Barta's bound for the XY model on a pair of 7-rings joined by one bond

For 14 spins 1/2, H = Σ (−SᵢˣSⱼˣ − SᵢʸSⱼʸ) over 15 bonds: 1–2, 1–7, 1–8, 2–3, 3–4, 4–5, 5–6, 6–7, 8–9, 8–14, 9–10, 10–11, 11–12, 12–13, 13–14. Bound the lowest energy E with total Sᶻ = 0, and the step from E to the lowest energy with Sᶻ = 1.

Bounds are rounded outwards (lower ones down, upper ones up) unless marked “about”, and the stars' minima are rounded down. Errors and the step's range come from the printed bounds.

Every exchange element is −1/2, though the graph has odd loops, so E ≥ min Hψ/ψ for any ψ > 0 on the 3432 configurations with 7 spins down. If a counts antiparallel bonds, ψ = 1 has Hψ/ψ = −0.5a. As a is at most 13 and averages 15×2×7×7/(14×13) = 105/13, −6.5 ≤ E ≤ −4.038.

Take ψ = tᵃ with t = 1.19. Exchanging an antiparallel bond's spins adds −½t^(the change in a) to the diagonal energy. The worst configuration at each a:
a | configurations | down spins of the worst | Hψ/ψ
13 | 50 | {1,2,4,6,9,11,13} | −½(3 + 2t⁻¹ + 8t⁻²) ≥ −5.165
12 | 48 | {1,3,4,6,8,10,12} | −½(t + 3 + 3t⁻¹ + 5t⁻²) ≥ −5.121
11 | 300 | {1,2,5,6,9,11,13} | −½(2t² + 3 + 2t⁻¹ + 4t⁻²) ≥ −5.169
10 | 288 | {1,3,4,6,8,11,12} | −½(2t² + 2t + 2 + 2t⁻¹ + 2t⁻²) ≥ −5.153
9 | 782 | {1,2,5,6,9,12,13} | −½(4t² + 3 + 2t⁻¹) ≥ −5.173
8 | 688 | {1,2,4,5,8,11,12} | −½(t³ + 3t² + 2t + 2) ≥ −5.157
7 | 532 | {1,2,4,7,10,11,12} | −½(t⁴ + 3t² + 2 + t⁻²) ≥ −4.480
6 | 448 | {2,3,6,7,9,10,11} | −½(t³ + 3t² + 2t) ≥ −4.157
5 | 182 | {1,2,3,4,7,10,11} | −½(t⁴ + 4t²) ≥ −3.835
4 | 112 | {1…5,8,9} | −½(2t³ + 2t²) ≥ −3.102
1 | 2 | {1…7} | −½(t⁴) ≥ −1.003
So E ≥ −5.173. Raising t worsens the row a = 9, and lowering it a = 11. Numerically, those values of a hold 19% and 28% of the true state's weight.

For comparison, a star of d bonds with Sᶻ = m has its lowest level at −Δ/4 − ½√((d+1)²/4 + (Δ² − 1)m²) if |m| ≤ (d − 1)/2, where Δ = 0 is the zz coupling. Its polarized states, at Δd/4, lie higher. H is half the sum of the stars of 2 and 3 bonds around every site, with the minima −½√(1.5² − 1×0.5²) and −4/4, so E ≥ ½(−12×0.708 − 2×1) = −5.248.

The eigenvector certifies −4.70649 ≤ E ≤ −4.70648. Barta's and Rayleigh's bounds, each optimized, with parameters counted after symmetry and errors relative to that upper end:
  tᵃ (1 parameter): −5.170 (9.8%) and −4.563 (3.0%)
  a factor per bond (5 parameters): −5.147 (9.4%) and −4.585 (2.6%)
  + pairs at distance 2 (10 parameters): −4.865 (3.4%) and −4.673 (0.71%)
  + all pairs (18 parameters, 0.1 s): −4.763 (1.2%) and −4.7046 (0.040%)
Rayleigh's best t is about 1.314, and at its unrounded value Barta's bound is about −6.0.

With 6 spins down, such functions give [−4.684, −4.6166]. So by them alone the step lies between −4.684 + 4.7046 = 0.0206 and −4.6166 + 4.763 = 0.1464. That sector's eigenvector certifies [−4.61827, −4.61826], and the two eigenvectors narrow the difference to [0.08821, 0.08823].